A particle in a wavy disc with the harmonics 2, 3 and 6

A hard wall follows (0.8ρ cos t, ρ sin t), with ρ = 1 + 0.1 cos 2t + 0.05 cos 3t + 0.02 cos 6t. Bound the lowest eigenvalue λ of the continuum −∇² inside.

Bounds, including those on the sums u and v, are rounded outwards (lower ones down, upper ones up). Percentages come from the printed bounds.

The area is 0.80516π, so Faber–Krahn gives λ ≥ 7.182. In polar coordinates, these two sums solve −∇²ψ = k²ψ exactly, for k = 2.67 and 2.72:

u = J₀(2.67r) + 0.02 J₁(2.67r) cos θ − 0.04 J₂(2.67r) cos 2θ + 0.27 J₃(2.67r) cos 3θ + 0.05 J₄(2.67r) cos 4θ − 0.68 J₅(2.67r) cos 5θ + 4.8 J₆(2.67r) cos 6θ
v = J₀(2.72r) + 0.01 J₁(2.72r) cos θ − 0.01 J₂(2.72r) cos 2θ + 0.28 J₃(2.72r) cos 3θ − 0.06 J₄(2.72r) cos 4θ − 0.64 J₅(2.72r) cos 5θ + 4.6 J₆(2.72r) cos 6θ

Along the part of the wall that symmetry doesn't repeat, with each term rounded to four decimals and left out if that gives zero:

t | r, θ | u on the wall | v on the wall
0° | 0.936, 0.0° | −0.0479 + 0.0099 − 0.0178 + 0.0584 + 0.0037 − 0.0132 + 0.0202 = 0.0133 | −0.0709 + 0.0049 − 0.0045 + 0.0630 − 0.0047 − 0.0135 + 0.0215 = −0.0042
15° | 0.914, 18.5° | −0.0188 + 0.0097 − 0.0140 + 0.0314 + 0.0009 + 0.0005 − 0.0064 = 0.0033 | −0.0419 + 0.0047 − 0.0035 + 0.0339 − 0.0012 + 0.0006 − 0.0068 = −0.0142
30° | 0.880, 35.8° | 0.0289 + 0.0086 − 0.0053 − 0.0153 − 0.0024 + 0.0100 − 0.0118 = 0.0127 | 0.0058 + 0.0042 − 0.0014 − 0.0165 + 0.0031 + 0.0103 − 0.0125 = −0.0070
45° | 0.874, 51.3° | 0.0382 + 0.0067 + 0.0037 − 0.0451 − 0.0026 + 0.0022 + 0.0085 = 0.0116 | 0.0151 + 0.0033 + 0.0009 − 0.0488 + 0.0034 + 0.0023 + 0.0090 = −0.0148
60° | 0.878, 65.2° | 0.0324 + 0.0045 + 0.0109 − 0.0488 − 0.0005 − 0.0082 + 0.0121 = 0.0024 | 0.0092 + 0.0022 + 0.0028 − 0.0528 + 0.0006 − 0.0084 + 0.0128 = −0.0336
75° | 0.867, 77.9° | 0.0470 + 0.0023 + 0.0152 − 0.0292 + 0.0019 − 0.0082 − 0.0040 = 0.0250 | 0.0239 + 0.0011 + 0.0039 − 0.0316 − 0.0024 − 0.0084 − 0.0042 = −0.0177
90° | 0.880, 90.0° | 0.0290 + 0.0169 + 0.0030 − 0.0144 = 0.0345 | 0.0058 + 0.0043 − 0.0038 − 0.0153 = −0.0090
105° | 0.937, 102.1° | −0.0496 − 0.0021 + 0.0163 + 0.0347 + 0.0025 + 0.0116 − 0.0061 = 0.0073 | −0.0726 − 0.0010 + 0.0041 + 0.0374 − 0.0031 + 0.0118 − 0.0065 = −0.0299
120° | 0.973, 114.8° | −0.0958 − 0.0040 + 0.0119 + 0.0611 − 0.0007 + 0.0130 + 0.0214 = 0.0069 | −0.1184 − 0.0019 + 0.0030 + 0.0658 + 0.0009 + 0.0133 + 0.0227 = −0.0146
135° | 0.938, 128.7° | −0.0500 − 0.0062 + 0.0039 + 0.0527 − 0.0033 − 0.0031 + 0.0126 = 0.0066 | −0.0730 − 0.0030 + 0.0010 + 0.0569 + 0.0043 − 0.0031 + 0.0134 = −0.0035
150° | 0.880, 144.2° | 0.0289 − 0.0086 − 0.0053 + 0.0153 − 0.0024 − 0.0100 − 0.0118 = 0.0061 | 0.0058 − 0.0042 − 0.0014 + 0.0165 + 0.0031 − 0.0103 − 0.0125 = −0.0030
165° | 0.857, 161.5° | 0.0624 − 0.0103 − 0.0131 − 0.0271 + 0.0007 − 0.0004 − 0.0044 = 0.0078 | 0.0393 − 0.0051 − 0.0033 − 0.0294 − 0.0010 − 0.0004 − 0.0047 = −0.0046
180° | 0.856, 180.0° | 0.0634 − 0.0108 − 0.0165 − 0.0479 + 0.0027 + 0.0089 + 0.0123 = 0.0121 | 0.0403 − 0.0053 − 0.0042 − 0.0518 − 0.0035 + 0.0091 + 0.0131 = −0.0023

A fine grid with a bound on the second derivative proves u ≥ 0.0019 and v ≤ −0.0023 on the whole wall. As v(0) = 1, a nodal domain of v lies inside, so λ ≤ 2.72² = 7.3984. If u were negative somewhere inside, that nodal domain would have the level 2.67², and so by Faber–Krahn an area of at least 0.8112π. The area 0.80516π is too small. So u is positive, and by Barta λ ≥ 2.67² = 7.1289, which falls short of the first bound. Linear programs for the coefficients, which must leave a margin for the gaps in the grid, give:

highest order | lower | upper | gap/upper | time
0 | 6.10 | 7.90 | 23% | 0.1 s
1 | 6.24 | 7.74 | 19% | 0.3 s
2 | 6.33 | 7.73 | 18% | 0.2 s
4 | 7.00 | 7.51 | 6.8% | 0.3 s
7 | 7.17 | 7.34 | 2.3% | 0.4 s
11 | 7.244 | 7.275 | 0.43% | 0.6 s
17 | 7.2557 | 7.2641 | 0.12% | 0.9 s

The best lower bound, 7.2557, beats Faber–Krahn by 1.0%.